Two-electron density-matrix bounds for quartet CoH₂ with Co–H at 2.3 Å, (11e, 8o)

The model geometry, chosen for the quartet, is C2v, with these bond lengths in Å: each Co–H 1.58. Angle: H1–Co–H2 142°. From there Co–H1 and Co–H2 are set to 2.3 Å, the pieces moving rigidly. H is the Coulomb Hamiltonian of 11 electrons in the 8 natural orbitals of a ⁴A₂ CASSCF/cc-pVDZ solution, with 9 inner orbitals (5 a₁, 2 b₁, 2 b₂) kept full. This finite model is defined by its integrals in double precision, and its lower bounds say nothing about the continuum.

Orbitals (C2v labels; main atomic weights):
1 (a₁): σ(Co–H); H 1s 53%, Co 4s 44%
2 (a₂), 3 (a₁): Co 3d
4 (b₂): nonbonding; H 1s 89%, non-valence 10%
5 (b₂), 6 (b₁), 7 (a₁): Co 3d
8 (a₁): σ*(Co–H); Co 4s 53%, H 1s 46%

The determinant Φ with occupations |22221110⟩ and unpaired spins up lies at −1382.4462 hartree. E is H's lowest quartet eigenvalue, in millihartree (mEh) from there, and −E will be called the correlation energy. How closely does each positivity condition bound E, and what does it forbid?

Energy bounds are rounded outwards (lower ones down, upper ones up). The gaps and percentages that follow come from the printed numbers, and are rounded down where marked ≥.

⟨H⟩ is linear in the one- and two-electron density matrices (the moments), so its minimum under conditions that every state obeys is a lower bound, here certified in interval arithmetic. The minimizing moments are called the optimum. With annihilators a, occupations n = a†a and their total N, ⟨B†B⟩ ≥ 0 for any linear combination B of monomials aa (D), a†a† (Q) or a†a (G). For aaa (T1) or a†aa (T2), the three-electron terms cancel in ⟨B†B + BB†⟩ ≥ 0. With S_z = S = 3/2, the sum rules are ⟨X(N↑ − 7)⟩ = ⟨X(N↓ − 4)⟩ = ⟨XS₊⟩ = 0 for X = 1 or a†a. They fix 21 ↑↑, 28 ↑↓ and 6 ↓↓ electron pairs, and 0, 4 and 6 hole pairs. The 840 distinct moments fill blocks of these sizes.
operators | A₁ | A₂ | B₁ | B₂
D, Q, ΔS_z = 0 | 22 | 12 | 12 | 18
D, Q, ΔS_z = ±1 | 7 | 6 | 6 | 9
G, ΔS_z = 0 | 44 | 24 | 24 | 36
G, ΔS_z = ±1 | 22 | 12 | 12 | 18
T1, ΔS_z = ±1/2 | 58 | 52 | 52 | 62
T1, ΔS_z = ±3/2 | 10 | 15 | 15 | 16
T2, ΔS_z = ±1/2 | 206 | 164 | 164 | 202
T2, ΔS_z = ±3/2 | 58 | 52 | 52 | 62

H couples Φ by V = 6 mEh to a function with occupations |21122210⟩ that lies Δ = 26 above it, so those two alone reach about Δ/2 − √(V² + Δ²/4) = −1.3. Full CI (135 ⁴A₂ functions) gives a state Ψ with the leading weights |22221110⟩ 0.910, |21122210⟩ 0.048, |22201112⟩ 0.030, |02221112⟩ 0.0058, |12221111⟩ 0.0035, |21102212⟩ 0.0015 and occupations 1.984, 1.949, 1.949, 1.937, 1.051, 1.051, 1.000, 0.080. Ψ proves E ≤ −25.3908 and is numerically exact, so a lower bound's gap to that is its own slack. Among cheaper upper bounds, CISD (53 functions) gives −24.80, CISDT (113 functions) gives −24.96 and CISDTQ (134 functions) gives −25.3907, with excitations counted by orbital occupations.

In the ladder, Pauli caps each spin orbital at one electron. An eigenvalue is the least value of a condition's mean square over B with coefficients of norm 1, and the last column has those below −10⁻⁵ of the next two conditions, at each optimum.
conditions | E ≥ | gap | gap over −E | seconds | eigenvalues
D | −7426 | 7400.6092 | 29147% | 0.3 | Q −4.4, G −26
D+Pauli | −5784 | 5758.6092 | 22680% | 0.4 | Q −1.0, G −8.1
DQ | −469 | 443.6092 | 1747% | 0.4 | G −1.2, T1 −0.50
DG | −51.3 | 25.9092 | 102% | 0.6 | Q −0.11, T1 −0.072
DQG | −26.697 | 1.3062 | 5.1% | 0.8 | T1 −0.015, T2 −0.029
DQG+T1 | −25.702 | 0.3112 | 1.2% | 1.3 | T2 −0.0057
DQG+T2 | −25.4022 | 0.0114 | 0.045% | 10 | T1 −0.00007
DQG+T1+T2 | −25.4017 | 0.0109 | 0.043% | 11 | –

D alone lets orbital 6 [Co 3d] hold 5.43 electrons, and Pauli closes 22% of the D gap.

The D+Pauli optimum violates Q, for example on orbital 6 [Co 3d]. For B = a†₆↑a†₆↓, B†B = (1−n₆↑)(1−n₆↓) = 1 − n₆↑ − n₆↓ + n₆↑n₆↓ has the rounded mean 0.000 in Ψ, but −0.998 in that optimum. In all, Q closes 92% of the D+Pauli gap. Imposing this inequality alone gives E ≥ −5772, or 0.2% of the gain from Q.

The DQ optimum violates G, for example on orbitals 2, 3 [Co 3d]. For B = a†₂↓a₃↓, B†B = (1−n₂↓)n₃↓ = n₃↓ − n₂↓n₃↓ has the rounded mean 0.000 in Ψ, but −0.841 in that optimum. In all, G closes 99.7% of the DQ gap. Imposing this inequality alone gives E ≥ −464, or 1.1% of the gain from G. All of G on these 2 orbitals gives E ≥ −464, or 1.1% of that gain.

The DG optimum violates Q, for example on orbital 4 [nonbonding]. For B = a†₄↑a†₄↓, B†B = (1−n₄↑)(1−n₄↓) = 1 − n₄↑ − n₄↓ + n₄↑n₄↓ has the mean 0.031 in Ψ, but −0.042 in that optimum. In all, Q closes 95% of the DG gap. Imposing this inequality alone gives E ≥ −50.5, or 3.3% of the gain from Q.

The DQG optimum violates T1, for example on orbitals 3, 6 [Co 3d] and 8 [σ*(Co–H)]. For B = a₈↓a₆↓a₃↓ (braces are anticommutators), {B†, B} = n₃↓n₆↓n₈↓ + (1−n₃↓)(1−n₆↓)(1−n₈↓) = 1 − n₃↓ − n₆↓ − n₈↓ + n₃↓n₆↓ + n₃↓n₈↓ + n₆↓n₈↓ has the rounded mean 0.000 in Ψ, but −0.007 in that optimum. In all, T1 closes 76% of the DQG gap. Imposing this inequality alone gives E ≥ −26.668, or 2.9% of the gain from T1. All of T1 on these 3 orbitals gives E ≥ −26.668, or 2.9% of that gain.

The DQG optimum violates T2, for example on orbitals 3 [Co 3d], 4 [nonbonding] and 6 [Co 3d]. For B = a†₄↓a₆↓a₃↓, {B†, B} = n₃↓(1−n₄↓)n₆↓ + (1−n₃↓)n₄↓(1−n₆↓) = n₄↓ − n₃↓n₄↓ + n₃↓n₆↓ − n₄↓n₆↓ has the rounded mean 0.000 in Ψ, but −0.007 in that optimum. In all, T2 closes 99.1% of the DQG gap. Imposing this inequality alone gives E ≥ −26.672, or 1.9% of the gain from T2. All of T2 on these 3 orbitals gives E ≥ −26.671, or 2.0% of that gain.

The DQG+T1 optimum violates T2, for example on orbitals 1 [σ(Co–H)], 7 [Co 3d] and 8 [σ*(Co–H)]. Take B₁ = a†₁↑a₈↓a₇↓ and B₂ = a†₁↑a₇↓a₁↓.
rounded mean of | Ψ | DQG+T1
{B₁†, B₁} = (1−n₁↑)n₇↓n₈↓ + n₁↑(1−n₇↓)(1−n₈↓) = n₁↑ − n₁↑n₇↓ − n₁↑n₈↓ + n₇↓n₈↓ | 0.9589 | 0.9569
{B₂†, B₂} = (1−n₁↑)n₁↓n₇↓ + n₁↑(1−n₁↓)(1−n₇↓) | 0.0020 | 0.0004
{B₁†, B₂} = −[(1−n₁↑)n₇↓ − n₁↑(1−n₇↓)]a†₈↓a₁↓ = (n₁↑ − n₇↓)a†₈↓a₁↓ | −0.0325 | −0.0344
In the last column the cross term's size exceeds the Cauchy–Schwarz limit √(0.9569×0.0004) = 0.0196. For B = B₁ + 19B₂, ⟨B†B + BB†⟩ = 0.9569 + 361×0.0004 − 38×0.0344 = −0.2059, against 0.4459 in Ψ. In all, T2 closes 96% of the DQG+T1 gap. Imposing this 2×2 block alone gives E ≥ −25.700, or 0.7% of the gain from T2. All of T2 on these 3 orbitals gives E ≥ −25.698, or 1.3% of that gain.

The optima's moments, here and above, are uncertified. In this selection, n with no arrow counts both spins, and S is an orbital's spin.
rounded mean of | Ψ | DQG+T1+T2 | DQG+T1 | DQG | DQ
n₁ | 1.984 | 1.983 | 1.982 | 1.974 | 1.444
n₂ | 1.949 | 1.949 | 1.943 | 1.934 | 1.493
n₃ | 1.949 | 1.949 | 1.946 | 1.933 | 1.467
n₄ | 1.937 | 1.937 | 1.935 | 1.925 | 1.419
n₅ | 1.051 | 1.051 | 1.052 | 1.061 | 1.402
n₆ | 1.051 | 1.051 | 1.051 | 1.063 | 1.484
n₇ | 1.000 | 1.000 | 1.008 | 1.022 | 1.238
n₈ | 0.080 | 0.080 | 0.082 | 0.088 | 1.052
a†₈↑a†₈↓a₄↓a₄↑ | −0.173 | −0.173 | −0.173 | −0.173 | 0.000
a†₈↑a†₈↓a₁↓a₁↑ | −0.077 | −0.077 | −0.077 | −0.079 | 0.000
a†₄↑a†₄↓a₁↓a₁↑ | 0.014 | 0.014 | 0.014 | 0.014 | 0.000
S₆·S₇ | 0.237 | 0.237 | 0.236 | 0.232 | 0.007
S₅·S₆ | 0.237 | 0.237 | 0.236 | 0.229 | 0.009

So −25.4017 ≤ E ≤ −25.3908. CISD provably holds at least 24.80/26.697 ≥ 92.8% of the correlation energy by DQG, and 24.80/25.4017 ≥ 97.6% by DQG+T1+T2.